How a potential on Al polarizes the rest of HAlF⁺

HAlF⁺ is linear, in the order H–Al–F along z. It has Al–H = 1.55 Å and Al–F = 1.62 Å. Ĥ is the Coulomb Hamiltonian of 10 electrons (12 more are frozen) in 9 orbitals: 5σ² 6σ² 2π⁴ 7σ² of Hartree–Fock (RHF) in cc-pVDZ, and the 4 virtual combinations closest to the STO-3G space. Its rounded integrals define a finite-basis problem, not the continuum one. Energies are in Eh, with totals counted from E(RHF) = −341.693 Eh. The Fock levels are 5σ −1.810 (91% on F), 6σ −0.931 (82% on F), 2π −0.880 (96% on F), 7σ −0.789 (50% on H), 3π −0.085 (95% on Al), 8σ −0.079 (62% on Al) and 9σ 0.374 (68% on Al). Percentages are uncertified weights of orbitals on atoms and, below, of vectors in excitations i → a of the RHF determinant (only the largest are listed).

ψ is the lowest of 1436 ¹A₁ states (in C₂v), with energy E₀. Let O_b be the number of valence electrons on atom b, in Löwdin-orthogonalized projections of the valence STO-3G functions. Adding −εO_a to Ĥ, where a is Al, changes ⟨O_b⟩ by εR_b to first order. Bound R_b, first when b is F. Bounds are rounded outwards. Widths are taken from the printed bounds; other table entries, intermediate steps and diagnostics use unrounded values.

As an exception, the self-response's ratio to the uncoupled one comes from the printed numbers. Its range is rounded outwards.

R_b = 2⟨f|K⁻¹|g⟩, where K = Ĥ − E₀, and f and g are the parts of O_aψ and O_bψ orthogonal to ψ. An untimed diagonalization, then verified, supplies ψ and the gap in K ⪰ Δ for each symmetry in which f has a part:
symmetry | states | lowest state | Δ | f consists of | ‖f‖ | ‖g‖ | ⟨f, g⟩
¹A₁ | 1435 | 87% 2π → 3π | 0.419 | 27% 7σ → 9σ and 18% 2π → 3π | 0.894 | 0.6579 | −0.4249

For any x and y, with residuals r = f − Kx and s = g − Ky, J = ⟨f, y⟩ + ⟨x, s⟩ is off by ⟨r|K⁻¹|s⟩. As ‖2K⁻¹ − 1/Δ‖ ≤ 1/Δ, R_b lies in 2J + (⟨r, s⟩ ± ‖r‖‖s‖)/Δ (Barnsley–Robinson). With x = y = 0 this is (−0.4249 ± 0.8940×0.6579)/0.419 ≈ [−2.42, 0.39]. Taking x = f/ω, with f's mean excitation energy ω = 0.857, and y likewise, gives −0.8484 + (−0.1189 ± 0.4193×0.3358)/0.419 ≈ [−1.47, −0.79]. Later rows make J stationary in larger spaces: the span of O_cψ over all atoms c, or excitations of the determinant. Widths are relative to the uncertified R_b = −1.05.
x and y | dimension | ms | 2J | centre shift | ± | R_b | relative width | R_a
x = y = 0 | 0 | 5 | 0 | −1.014 | 1.404 | [−2.42, 0.39] | 268% | [0.00, 3.82]
x ∝ f, y ∝ g | 1 | 10 | −0.848 | −0.284 | 0.336 | [−1.47, −0.79] | 65% | [1.86, 2.71]
span of all O_cψ | 2 | 9 | −0.843 | −0.238 | 0.283 | [−1.37, −0.79] | 55% | [1.92, 2.53]
singles | 8 | 36 | −0.806 | −0.549 | 0.652 | [−2.01, −0.70] | 125% | [1.88, 3.39]
up to doubles | 77 | 41 | −0.98 | −0.157 | 0.226 | [−1.37, −0.91] | 44% | [2.08, 2.80]
up to triples | 297 | 22 | −1.035 | −0.049 | 0.057 | [−1.15, −1.02] | 12% | [2.20, 2.35]
up to quadruples | 750 | 46 | −1.04521 | −0.00393 | 0.0041 | [−1.0533, −1.0450] | 0.79% | [2.2198, 2.2286]
up to quintuples | 1162 | 95 | −1.04578 | −0.00075 | 0.00078 | [−1.0474, −1.0457] | 0.16% | [2.2204, 2.2223]

For all atoms, beside the uncertified sum over uncoupled RHF orbitals:
b | bonds from Al | ⟨f, g⟩ | uncoupled | x ∝ f, y ∝ g | span of all O_cψ | up to quintuples | first of all the trial spaces to fix the sign
Al | 0 | 0.7992 | 2.075 | [1.86, 2.71] | [1.92, 2.53] | [2.2204, 2.2223] | x ∝ f, y ∝ g
H | 1 | −0.3743 | −1.123 | [−1.33, −0.93] | [−1.31, −0.97] | [−1.17513, −1.17454] | x ∝ f, y ∝ g
F | 1 | −0.4249 | −0.952 | [−1.47, −0.79] | [−1.37, −0.79] | [−1.0474, −1.0457] | x ∝ f, y ∝ g

The signs provably alternate with the number of bonds. By the best bounds on R_a, the self-response is 1.07 to 1.08 times the uncoupled one.